Effective mass along ∇x from the ground state's density, in a tetragonal lattice with space group P4₂/mnm

In the infinite continuum, H = −∇² + (∇²√ρ)/√ρ has ground state √ρ, where

ρ = 1 − 0.25 C₁ − 0.8 C₂
C₁ = cos x cos z + cos y cos z
C₂ = sin x sin y cos z

The coordinates are the phases of the reciprocal basis vectors, in which ∇² = ∂x² + ∂y² + 0.25∂z². For small k along ∇x the lowest band is φ|k|². Bound φ = m/m*, which is also a mean-field condensate's superfluid fraction at this density.

Bounds are rounded outwards (lower ones down, upper ones up). Percentages come from the printed numbers.

For periodic u, the state √ρ exp(iκ(x + u)) has energy κ²J, where J = ⟨ρ|∇(x + u)|²⟩ is a mean over the cell. The best u is exact to order κ², so φ = min J. Subdividing the cell proves 0.12 ≤ ρ ≤ 1.88, so φ ≥ 0.12. By Cauchy–Schwarz, any conserved current also gives a lower bound. A uniform one gives φ ≥ 1/⟨1/ρ⟩ ≥ 0.84, and straight streamlines (Leggett) the mean of each line's harmonic mean, φ ≥ 0.88. At fixed x, ρ averages to 1, so no u(x) improves on φ ≤ 1.

Any u has a residual r = ∇·ρ∇(x + u), and correcting it would lower J by exactly ⟨r (−∇·ρ∇)⁻¹ r⟩. Replacing ρ there by its extremes puts the minimum between J − R/0.12 and J − R/1.88, where R = ⟨r (−∇²)⁻¹ r⟩. These 14 waves are needed, with −∇²f = tf:

wave | t | mean square
f₁ = sin x cos z | 1.25 | 1/4
f₂ = cos x sin y cos z | 2.25 | 1/8
f₃ = sin y | 1 | 1/2
f₄ = sin x cos y | 2 | 1/4
f₅ = sin y cos 2z | 2 | 1/4
f₆ = sin x cos y cos 2z | 3 | 1/8
f₇ = sin 2x | 4 | 1/2
f₈ = cos 2x sin y | 5 | 1/4
f₉ = sin 2x cos 2z | 5 | 1/4
f₁₀ = cos x sin 2y | 5 | 1/4
f₁₁ = cos 2x sin y cos 2z | 6 | 1/8
f₁₂ = cos x sin 2y cos 2z | 6 | 1/8
f₁₃ = sin 2x cos 2y | 8 | 1/4
f₁₄ = sin 2x cos 2y cos 2z | 9 | 1/8

∇x·∇C₁ = −f₁ and ∇x·∇C₂ = f₂. So u = 0 has r = 0.25 f₁ − 0.8 f₂ and R = 0.25²×(1/4)/1.25 + 0.8²×(1/8)/2.25 ≈ 0.04806, giving 0.599 ≤ φ ≤ 0.975, which gains nothing from below. Next vary u in f₁ and f₂.

−∇·(C₁∇f₁) = (1/2) f₄ + (3/4) f₆ + (1/2) f₇ + (5/8) f₉
−∇·(C₂∇f₁) = (1/8) f₅ − (1/2) f₈ − (5/8) f₁₁
−∇·(C₁∇f₂) = (1/4) f₃ + (3/8) f₅ + (3/4) f₈ + (3/4) f₁₀ + (7/8) f₁₁ + (7/8) f₁₂
−∇·(C₂∇f₂) = (1/4) f₇ + (5/16) f₉ − (1/2) f₁₃ − (9/16) f₁₄

With coefficients c₁ and c₂, J = 1 − 0.125 c₁ + 0.2 c₂ + 0.3125 c₁² + 0.28125 c₂². Near its minimum, u = 0.2 f₁ − 0.36 f₂ has J ≈ 0.9520 and
r = 0.01 f₂ − 0.0225 f₃ + 0.025 f₄ − 0.01375 f₅ + 0.0375 f₆ − 0.047 f₇ − 0.1475 f₈ − 0.05875 f₉ − 0.0675 f₁₀ − 0.17875 f₁₁ − 0.07875 f₁₂ + 0.144 f₁₃ + 0.162 f₁₄.
Then R ≈ 0.00399 (its largest parts being 27% from f₈, 17% from f₁₁ and 16% from f₁₃), so 0.918 ≤ φ ≤ 0.950. The best u has the symmetry of ∇x·∇ρ, and all such waves up to a cutoff give:

symmetrized waves in u | J ≤ | φ ≥ | φ ≤ | width/(1 − φ) | time
5 with t ≤ 2.25 | 0.952 | 0.921 | 0.950 | 55% | 4 ms
14 with t ≤ 5 | 0.950 | 0.932 | 0.949 | 32% | 1 ms
31 with t ≤ 9 | 0.9476 | 0.9434 | 0.9473 | 7.3% | 2 ms
72 with t ≤ 16.25 | 0.9471 | 0.9458 | 0.9470 | 2.3% | 8 ms
159 with t ≤ 27 | 0.94684 | 0.94666 | 0.94683 | 0.32% | 14 ms
352 with t ≤ 46.25 | 0.946802 | 0.946781 | 0.946800 | 0.036% | 26 ms
555 with t ≤ 64.25 | 0.9467976 | 0.9467926 | 0.9467973 | 0.0088% | 41 ms

So 1.0561922 ≤ m*/m ≤ 1.0561976. Second order in ρ − 1 gives 1 − 0.04806, which is provably too high, by about 9.7% of 1 − φ. Along ∇z, φ lies in [0.9840, 0.9841], so that direction is lighter.

Changing the modulation gives:

ρ | second order | certified φ
1 − 0.125 C₁ − 0.4 C₂ | 0.9880 | [0.9877, 0.9878]
1 − 0.8 C₂ | 0.9644 | [0.9619, 0.9620]
1 − 0.25 C₁ | 0.9875 | [0.9872, 0.9873]